Bounds from closed walks for the Hubbard model of poly(1,3-cyclobutadienylene m-phenylene)

An infinite chain of C10H6 units is modelled by one π orbital on each of the sites A, B, C, D, E, F, G, L, M, O (carbon). Each cell's bonds, with the far end's cell offset in brackets, are of five types:
  α: A–B, A–D, B–C, C–D, with t = 2.4
  β: E–F, F–G, with t = 2.4
  γ: E–O, G–L, with t = 2.4
  δ: L–M, M–O, with t = 2.4
  ζ: C–E, G–A(1), with t = 2.2
Coordination numbers are 3 for A, C, E and G, and 2 for B, D, F, L, M and O.

  H = −Σ_bonds t T_ij + Σ_sites U d_i,

with T_ij = Σ_σ (c†_iσ c_jσ + h.c.), n_i = n_i↑ + n_i↓ and d_i = n_i↑ n_i↓. Here U = 8. Energies are in eV. There is n = 1 electron per site, and e is the ground-state energy per site. What do closed walks prove about e and ⟨d⟩?

Bounds are rounded outwards (lower ones down, upper ones up). Gaps come from the printed bounds, as does the percentage after “at least”, which is rounded down.

The Langer–Mattis bound. The lattice is bipartite, with A, C, F, L and O on one side and B, D, E, G and M on the other, so averaging over particle–hole conjugation makes every ⟨n_iσ⟩ = ½. Then b_iσ = (2n_i,−σ − 1)c_iσ has {b, b†} = 1 and ⟨{c, b†}⟩ = 0, so c and b obey Pauli's principle as two orbitals would. Since d = (c†b + b†c)/4 + n_σ/2, H is quadratic in them apart from U/4 per site, and a level ε of the hopping matrix gives the block [[ε, 1], [1, 0]] for each spin. Filling the negative levels gives
  e ≥ 2 − avg √(ε² + 4),
where avg is the mean over that matrix's spectrum. The Fermi sea in a staggered magnetic field ±Δ has ⟨d_i⟩ = ¼ − m_i², m_i being its staggered shift of ⟨n_i↑⟩. With |U|m² ≥ 2Δm − Δ²/|U|,
  e ≤ 2 + Δ²/8 − avg √(ε² + Δ²).

Let w count the walks of j steps to each site, weighted by the product of their t. Then Σw², averaged over the start, is M_2j = avg ε^2j.
  From A (and likewise C), by j:
    1: 2.4 on B, D; 2.2 on G(−1). Σw² = 16.36.
    2: 16.36 on A; 11.52 on C; 5.28 on F(−1), L(−1). Σw² = 456.1168.
    3: 66.912 on B, D; 61.336 on G(−1); 25.344 on E; 12.672 on E(−1), M(−1). Σw² ≈ 13680.
  From B (and likewise D), by j:
    1: 2.4 on A, C. Σw² = 11.52.
    2: 11.52 on B, D; 5.28 on G(−1), E. Σw² = 321.1776.
    3: 66.912 on A, C; 12.672 on F(−1), L(−1), F, O. Σw² ≈ 9596.7.
  From E (and likewise G), by j:
    1: 2.4 on F, O; 2.2 on C. Σw² = 16.36.
    2: 16.36 on E; 5.76 on G, M; 5.28 on B, D. Σw² = 389.7616.
    3: 61.336 on C; 53.088 on F, O; 27.648 on L; 25.344 on A; 12.672 on A(1). Σw² ≈ 10966.
  From F, by j:
    1: 2.4 on E, G. Σw² = 11.52.
    2: 11.52 on F; 5.76 on L, O; 5.28 on C, A(1). Σw² = 254.8224.
    3: 53.088 on E, G; 27.648 on M; 12.672 on B, D, B(1), D(1). Σw² ≈ 7043.4.
  From L (and likewise O), by j:
    1: 2.4 on G, M. Σw² = 11.52.
    2: 11.52 on L; 5.76 on F, O; 5.28 on A(1). Σw² = 226.944.
    3: 53.088 on G; 41.472 on M; 27.648 on E; 12.672 on B(1), D(1). Σw² = 5623.8336.
  From M, by j:
    1: 2.4 on L, O. Σw² = 11.52.
    2: 11.52 on M; 5.76 on E, G. Σw² = 199.0656.
    3: 41.472 on L, O; 27.648 on F; 12.672 on C, A(1). Σw² ≈ 4525.4.
Carried on to j = 6, this gives M_2 = (2 × 16.36 + 2 × 11.52 + 2 × 16.36 + 11.52 + 2 × 11.52 + 11.52)/10 = 13.456, M_4 = (2 × 456.1168 + 2 × 321.1776 + 2 × 389.7616 + 254.8224 + 2 × 226.944 + 199.0656)/10 = 324.1888, M_6 ≈ 9130.2, M_8 ≈ 274350, M_10 ≈ 8518100 and M_12 ≈ 269850000. Numbers marked ≈ are rounded from exact fractions, which the later steps use.

In x = ε², the square root has negative even derivatives and positive odd ones. So Gauss's quadrature overestimates its mean, and Radau's, with an extra node at x = 0, underestimates it.
  One Gauss node, at M_2: e ≥ 2 − √(13.456 + 4) ≥ −2.1781.
  One Radau node, at M_4/M_2 ≈ 24.093 with weight M_2²/M_4 ≈ 0.55851, and Δ = 2.9: 2 + 1.05125 − (0.44149) × 2.9 − (0.55851)√(24.093 + 8.41) gives e ≤ −1.4132.
More nodes are zeros of the orthogonal polynomials P_(j+1) = εP_j − a_j P_(j−1), with a_j = 13.456, ≈10.637, ≈9.2206, ≈7.8926, ≈7.9041, ≈12.313. An equation with ≈ has rounded coefficients, and the nodes solve the exact one. Each sum is of weight × square root, and its bound is certified from unrounded values.
  Gauss, to M_6: x² − 33.313x + 124.07 ≈ 0 at 4.27236 and 29.04076; 0.62922 × 2.87617 + 0.37078 × 5.74811 ≈ 3.94103, so e ≥ −1.9411.
  Radau, to M_8, Δ = 2.7: x² − 41.206x + 314.23 ≈ 0 at 10.10276 and 31.10300; 0.26717 × 2.70000 + 0.44463 × 4.17046 + 0.28820 × 6.19621 ≈ 4.36142, so e ≤ −1.4501.
  Gauss, to M_10: x³ − 49.11x² + 577.54x − 980.68 ≈ 0 at 2.03588, 15.03460 and 32.03937; 0.44220 × 2.45680 + 0.31261 × 4.36287 + 0.24519 × 6.00328 ≈ 3.92222, so e ≥ −1.9223.
  Radau, to M_12, Δ = 2.7: x³ − 61.423x² + 1084.9x − 4849.9 ≈ 0 at 6.79536, 21.62629 and 33.00155; 0.21314 × 2.70000 + 0.38774 × 3.75305 + 0.20663 × 5.37739 + 0.19249 × 6.34756 ≈ 4.36366, so e ≤ −1.4524.
Walks of 16 steps give −1.9182 ≤ e ≤ −1.4525, and of 24 or 32 steps give −1.9176 ≤ e ≤ −1.4525, in <0.1 s. By Radau's rule the lower formula is at most −1.9175.

Anderson's bound instead spreads one cell of H − μN over equivalent terms of an operator h on the sites B0 C0 E0 F0 M0 O0 (I), G0 A1 B1 C1 D1 E1 (II) and E0 F0 G0 L0 M0 O0 (III), numbered from 1, and takes its lowest level over all particle numbers. Sites are named by position, so B1 is site B of cell 1. The best weights, at μ = 4, round to
  h on I = −0.11 T_12 − 3.43 T_34 − 3.25 T_36 − 0.5 T_56 − 2.64 T_23 + 1.16 d_2 − 0.03 d_1 + 15.12 d_3 + 3.71 d_4 + 5.27 d_6 − 0.46 d_5 − 0.58 n_2 + 0.02 n_1 − 7.56 n_3 − 1.85 n_4 − 2.63 n_6 + 0.23 n_5.
  h on II = −9.49(T_23 + T_25 + T_34 + T_45)/4 − 1.76(T_12 + T_46)/2 + 14.84(d_2 + d_4)/2 + 16.03(d_3 + d_5)/2 − 0.23(d_1 + d_6)/2 − 7.42(n_2 + n_4)/2 − 8.02(n_3 + n_5)/2 + 0.11(n_1 + n_6)/2.
  h on III = −1.37(T_12 + T_23)/2 − 1.55(T_16 + T_34)/2 − 4.3(T_45 + T_56)/2 + 1.11(d_1 + d_3)/2 + 4.29 d_2 + 10.73(d_4 + d_6)/2 + 8.46 d_5 − 0.55(n_1 + n_3)/2 − 2.15 n_2 − 5.37(n_4 + n_6)/2 − 4.23 n_5.
With 0, 1, 2, … electrons the lowest levels are about 0.00, −10.84, −17.02, −18.65, −19.28, −19.334, −19.334, −19.328, −19.27, −18.64, −17.00, −10.81, 0.03 on I; 0.00, −8.65, −16.09, −18.74, −21.38, −21.661, −21.663, −21.666, −21.39, −18.76, −16.10, −8.67, −0.02 on II; 0.00, −6.63, −11.22, −13.76, −15.75, −16.68, −17.367, −16.68, −15.74, −13.76, −11.23, −6.64, −0.01 on III. The proved minima give e ≥ [−19.3344 − 21.6659 − 17.3667 + 4 × 10]/10 = −1.8367. A separate certificate, not shown, has less rounded coefficients, and its own minima over all particle numbers give −1.8364.
Below, U varies, and the best bounds' gap is relative to |upper bound|.
U | Langer–Mattis | cluster | upper bound | gap
2 | −2.7176 | −2.8186 | −2.6142 | 4.0%
4 | −2.4035 | −2.4431 | −2.1631 | 11%
8 | −1.9176 | −1.8364 | −1.4525 | 26%
16 | −1.3188 | −1.1117 | −0.8077 | 38%
32 | −0.7755 | −0.5820 | −0.4161 | 40%
The cluster is better at U = 8, 16 and 32. At large U the two formulas tend to −26.912/|U| and −13.456/|U|.

At U = 8, a matrix-product state of bond dimension 100 improves the upper bound to −1.6830, so at least 49% of the gap between the two 32-step bounds lies on the upper side. Thus −1.8364 ≤ e ≤ −1.6830 eV. The lower bound comes from the separate certificate for the cluster. Since e is concave in U with slope ⟨d⟩, the chord to U = 16 gives ⟨d⟩ ≥ (−1.1117 + 1.6830)/8 ≥ 0.071, and that to U = 2 gives ⟨d⟩ ≤ (−1.6830 + 2.7176)/6 ≤ 0.173. Uncertified, the lower formula's slope is 0.102, and the best trial state has 0.122.